Exact dimer ground states of a spin-½ chain with one dimer and a lone spin per cell

Each cell n ∈ ℤ has spins aₙ, bₙ and cₙ of length ½ (ħ = 1), in that order. With Tₙ = aₙ + bₙ,

H = D + λV, D = Σₙ 0.5 Tₙ², V = Σₙ [aₙ·Tₙ₊₁ + 2 cₙ·Tₙ + 2 aₙ₊₁·Tₙ].

Singlets on these dimers have energy 0. Bracket the range −λ₋ ≤ λ ≤ λ₊ in which no state is lower.

Bounds are rounded outwards (lower ones down, upper ones up), but values after ≈ are rounded to the nearest. Percentages come from the printed bounds.

If C is a spin, or a sum of spins, outside a dimer of total spin T, and has length at most ℓ, then −r T²/2 ≤ C·T ≤ ℓ T²/2, with r = 1 for ℓ = ½ and ℓ + 1 otherwise, the triplet being the worst case. H ≥ 0 as long as each dimer's term in D pays for its terms in λV.

For λ > 0, the terms of V, grouped by dimer, obey (aₙ₋₁ + cₙ + aₙ₊₁)·Tₙ + (cₙ + aₙ₊₁)·Tₙ ≥ −(5/2 + 2) Tₙ²/2, so λ₊ ≥ 2/9. H is also the sum of the translates of

0.04 T₁² + 0.45 T₂² + 0.01 T₃² + λ[0.82 a₁·T₂ + 0.18 a₂·T₃ + 0.02 c₁·T₁ + 1.98 c₂·T₂ + 0.58 a₂·T₁ + 1.42 a₃·T₂],

which on a₁…b₃ first turns negative at |λ| = 0.2366 for total spin 0, 0.2359 for 1, 0.2378 for 2 and 0.4479 for 3 (and no sooner for any other), so λ₊ ≥ 0.235.

Any state with ⟨λV⟩ < 0 wins once |λ| > ⟨D⟩/|⟨V⟩|. Trial states that gained little or nothing are left out. As a product state that repeats every two cells, couple a₁ with a₂ to a singlet, so that ⟨a₁·a₂⟩ = −3/4; likewise b₁ with c₁; likewise b₂ with c₂. Per cell this has ⟨D⟩ = 3/4 and ⟨V⟩ = −21/8, so λ₊ ≤ 2/7 ≈ 0.2857. The best state of a finite run, with singlets and unpolarized lone spins elsewhere, gives λ₊ ≤ 0.2825 on a₁…c₂ (total spin 0), 0.2696 on a₁…b₃ (0), 0.2667 on a₁…c₃ (½), 0.2620 on a₁…b₄ (½) and 0.2603 on a₁…c₄ (0). Matrix-product states of bond dimension χ give λ₊ ≤ 0.8674/3.3380 ≤ 0.2599 (χ = 4), 0.7676/3.0311 ≤ 0.2533 (χ = 8) and 0.7218/2.8642 ≤ 0.2521 (χ = 16). The shares printed above for a₁…b₃ are rounded, so its optimized bound below is higher. Sharing each term among its copies in a cluster, equally or optimally, gives these lower bounds on λ₊:

best cluster tried of each length | equal shares | optimized | short of 0.2521 by | time
a₁…b₂ | 0.174 | 0.1999 | 21% | 0.02 s
a₁…c₂ | 0.196 | 0.1999 | 21% | 0.03 s
a₁…a₃ | 0.218 | 0.235 | 6.8% | 0.04 s
a₁…b₃ | 0.179 | 0.236 | 6.4% | 0.05 s
a₁…c₃ | 0.213 | 0.236 | 6.4% | 0.08 s
a₁…a₄ | 0.226 | 0.240 | 4.8% | 0.2 s
a₁…b₄ | 0.196 | 0.240 | 4.8% | 0.6 s
a₁…c₄ | 0.222 | 0.240 | 4.8% | 4 s

So 0.24 ≤ λ₊ ≤ 0.2521. The lower bound comes from the row a₁…a₄, and the upper from the state with χ = 16, by separate certificates that are not printed.

For λ < 0, the terms of −V, grouped by dimer, obey −(aₙ₋₁ + cₙ + aₙ₊₁)·Tₙ − (cₙ + aₙ₊₁)·Tₙ ≥ −(3/2 + 1) Tₙ²/2, so λ₋ ≥ 2/5.

As a product state that repeats every cell, point a₁, b₁, c₁ up. Per cell this has ⟨D⟩ = 1 and ⟨V⟩ = 5/2, so λ₋ ≤ 2/5. So λ₋ = 2/5 exactly.